Sums of squares for a spin-½ chain of period two with YXY, ZX and XZ terms

Each cell n ∈ ℤ has two spins ½, with Pauli matrices (Xₙ, Yₙ, Zₙ) and (X′ₙ, Y′ₙ, Z′ₙ), and

H = Σₙ [Y′ₙXₙ₊₁Y′ₙ₊₁ + Z′ₙXₙ₊₁ + 0.5 XₙZ′ₙ].

Bound the ground-state energy per cell, e, by writing H as a constant plus squares.

Bounds are rounded outwards (lower ones down, upper ones up), but values after ≈ are rounded to the nearest. Gaps come from the printed numbers.

Term by term, e ≥ −2.5. Anticommuting terms do better: (Y′₁X₂Y′₂ + Z′₁X₂)² = 2, which leaves 0.5X₁Z′₁, so e ≥ −0.5 − √2 ≥ −1.915.

A square A†A has a nonnegative mean, and a Pauli string's lies in [−1, 1]. Write ≃ for equality once summed over translates.
A = 7 + 2X₁Z′₁ + 4Z′₁X₂ + 4Y′₁X₂Y′₂ has A†A = 85 + 28X₁Z′₁ + 56Z′₁X₂ + 16X₁X₂ + 56Y′₁X₂Y′₂.
The summand of H is then ≃ (1/56) A†A − 85/56 − (2/7) X₁X₂, so e ≥ −85/56 − 2/7 = −101/56 ≈ −1.8036.

Matrix-product states of bond dimension χ give e ≤ −1.6717 (χ = 2) and −1.6719 (χ = 4 to 32). The best product state found has −1.5625, which puts the correlation energy at about 0.1094. Gaps to −1.6719 below are fractions of that.

A semidefinite program finds the best squares built from all strings, of limited length, in a window of sites (ordered 1, 1′, 2, …), with leftover terms of H bounded by their size:

most factors | most sites spanned | window | strings | e ≥ | gap | time
1 | 1 | 4 | 13 | −2.5 | 757% | 0.01 s
1 | 1 | 12 | 37 | −2.5 | 757% | 0.01 s
2 | 2 | 4 | 40 | −1.803 | 120% | 0.02 s
2 | 2 | 10 | 112 | −1.694 | 20% | 0.03 s
2 | 3 | 6 | 100 | −1.716 | 40% | 0.03 s
3 | 3 | 4 | 112 | −1.803 | 120% | 0.03 s
3 | 3 | 6 | 208 | −1.716 | 40% | 0.04 s
2 | 3 | 10 | 184 | −1.6813 | 8.6% | 0.06 s
3 | 3 | 8 | 304 | −1.691 | 17% | 0.09 s
3 | 3 | 12 | 496 | −1.6769 | 4.6% | 0.3 s
3 | 4 | 6 | 397 | −1.716 | 40% | 0.2 s
4 | 4 | 6 | 640 | −1.716 | 40% | 0.2 s
4 | 4 | 8 | 1024 | −1.691 | 17% | 0.8 s

So −1.6769 ≤ e ≤ −1.6719. The lower bound comes from the row (3, 3, 12), by a separate certificate that is not printed.

uncertified mean | best row's optimum | trial state
Y′ₙXₙ₊₁Y′ₙ₊₁ | −0.382 | −0.356
Z′ₙXₙ₊₁ | −0.863 | −0.877
XₙZ′ₙ | −0.863 | −0.877
XₙXₙ₊₁ | 1.000 | 1.000